14 free fermions in a polyomino of 13 squares

· · A · · ·
· · B C D ·
· E · F G H
I J K L M ·

A to M are unit squares. Spinless fermions fill the lowest 14 levels λₙ of the continuum −∇² in their union, which has hard walls. Bound each level and the total energy. What would spin change?

Bounds are rounded outwards (lower ones down, upper ones up). Gaps and percentages come from the printed bounds.

With area 13, the Li–Yau bound on the sum is 2π×14²/13 ≥ 94.73. Cutting the region into rectangles, and freeing each side that isn't entirely wall, lowers every level. A rectangle's levels are π² times the sum of (half-waves/length)² along x and y:

piece | size | hard on | levels/π²
AB | 1×2 | left, bottom, top | (1/2)² + (1/2)² = 1/2; (1/2)² + 1 = 5/4; too high: (1/2)² + (3/2)² = 5/2
CDFGLM | 2×3 | bottom, top | 0 + (1/3)² = 1/9; (1/2)² + (1/3)² = 13/36; 0 + (2/3)² = 4/9; (1/2)² + (2/3)² = 25/36; 0 + 1 = 1; 1 + (1/3)² = 10/9; (1/2)² + 1 = 5/4; too high: 1 + (2/3)² = 13/9
E | 1×1 | left, right, top | 1 + (1/2)² = 5/4; too high: 1 + (3/2)² = 13/4
H | 1×1 | right, bottom, top | (1/2)² + 1 = 5/4; too high: (3/2)² + 1 = 13/4
I | 1×1 | left, bottom, top | (1/2)² + 1 = 5/4; too high: (3/2)² + 1 = 13/4
J | 1×1 | bottom | 0 + (1/2)² = 1/4; 1 + (1/2)² = 5/4; too high: 0 + (3/2)² = 9/4
K | 1×1 | bottom, top | 0 + 1 = 1; too high: 1 + 1 = 2

Hard partitions raise every level:

piece | size | levels/π²
AB | 1×2 | 1 + (1/2)² = 5/4; 1 + 1 = 2; too high: 1 + (3/2)² = 13/4
CDFGLM | 2×3 | (1/2)² + (1/3)² = 13/36; (1/2)² + (2/3)² = 25/36; 1 + (1/3)² = 10/9; (1/2)² + 1 = 5/4; 1 + (2/3)² = 13/9; 1 + 1 = 2; (1/2)² + (4/3)² = 73/36; too high: (3/2)² + (1/3)² = 85/36
E, H | 1×1 | 1 + 1 = 2; too high: 1 + 2² = 5
IJK | 3×1 | (1/3)² + 1 = 10/9; (2/3)² + 1 = 13/9; 1 + 1 = 2; too high: (4/3)² + 1 = 25/9

Crouzeix–Raviart levels μₙ on triangles of diameter at most h give 1/λₙ ≤ 1/μₙ + (0.1893h)² (Liu). This proves λ₁₇ ≥ 23.9, which lets the Lehmann–Goerisch method turn 16 piecewise polynomial Ritz functions into lower bounds. Level by level, there are four lower bounds and two upper ones:

n | ≥ cut | ≥ enclosing 6×4 box | ≥ Liu | ≥ Lehmann | ≤ Ritz | ≤ partitioned
1 | 1.09 | 0.89 | 3.11 | 3.14808 | 3.14810 | 3.57
2 | 2.46 | 1.71 | 6.24 | 6.30662 | 6.30665 | 6.86
3 | 3.56 | 2.74 | 7.89 | 8.04679 | 8.04687 | 10.97
4 | 4.38 | 3.08 | 8.21 | 8.37741 | 8.37748 | 10.97
5 | 4.93 | 3.56 | 9.78 | 9.96087 | 9.96094 | 12.34
6 | 6.85 | 4.93 | 11.29 | 11.45635 | 11.45641 | 12.34
7 | 9.86 | 5.00 | 12.13 | 12.27869 | 12.27875 | 14.26
8 | 9.86 | 5.82 | 13.34 | 13.55739 | 13.55746 | 14.26
9 | 10.96 | 6.64 | 14.00 | 14.24295 | 14.24304 | 19.74
10 | 12.33 | 6.85 | 15.06 | 15.27495 | 15.27499 | 19.74
11 | 12.33 | 7.47 | 16.83 | 17.11791 | 17.11798 | 19.74
12 | 12.33 | 8.01 | 17.50 | 17.81807 | 17.81821 | 19.74
13 | 12.33 | 9.32 | 19.35 | 19.73919 | 19.73922 | 19.74
14 | 12.33 | 9.93 | 19.48 | 19.82259 | 19.82418 | 20.02

Below, bracketing sums the cut and partitioned columns, and the finer Liu row and the last row sum theirs. The other rows are separate runs. Rows with a polynomial degree use Lehmann–Goerisch and Ritz, on meshes that are plain or graded towards the re-entrant corners. Liu's totals are compared with the last upper bound.

method | size | total ≥ | total ≤ | gap/upper | time
bracketing | 7 and 5 pieces | 115 | 205 | 44% | –
Liu, h = 0.50 | 288 edges | 143.4 | – | 19% | 30 ms
Liu, h = 0.13 | 4896 edges | 174.2 | – | 1.7% | 0.5 s
degree 2 | 81 functions | no bound, as Ritz value 16 is 26.12 | 192.4 | – | 6 ms
degree 3 | 199 functions | 173.0 | 178.4 | 3.0% | 20 ms
degree 3, graded | 913 functions | 176.2 | 177.5 | 0.73% | 60 ms
degree 5, graded | 4651 functions | 177.1478 | 177.1503 | 0.0014% | 0.3 s

With spin ½, the 14 particles can share orbitals.

up, down | lower | upper | share of the polarized energy
13, 1 | 160.47 | 160.48 | 91%
12, 2 | 147.04 | 147.05 | 83%
11, 3 | 137.26 | 137.28 | 77%
10, 4 | 128.52 | 128.53 | 73%
9, 5 | 123.21 | 123.22 | 70%
8, 6 | 120.42 | 120.43 | 68%
7, 7 | 119.14 | 119.16 | 67%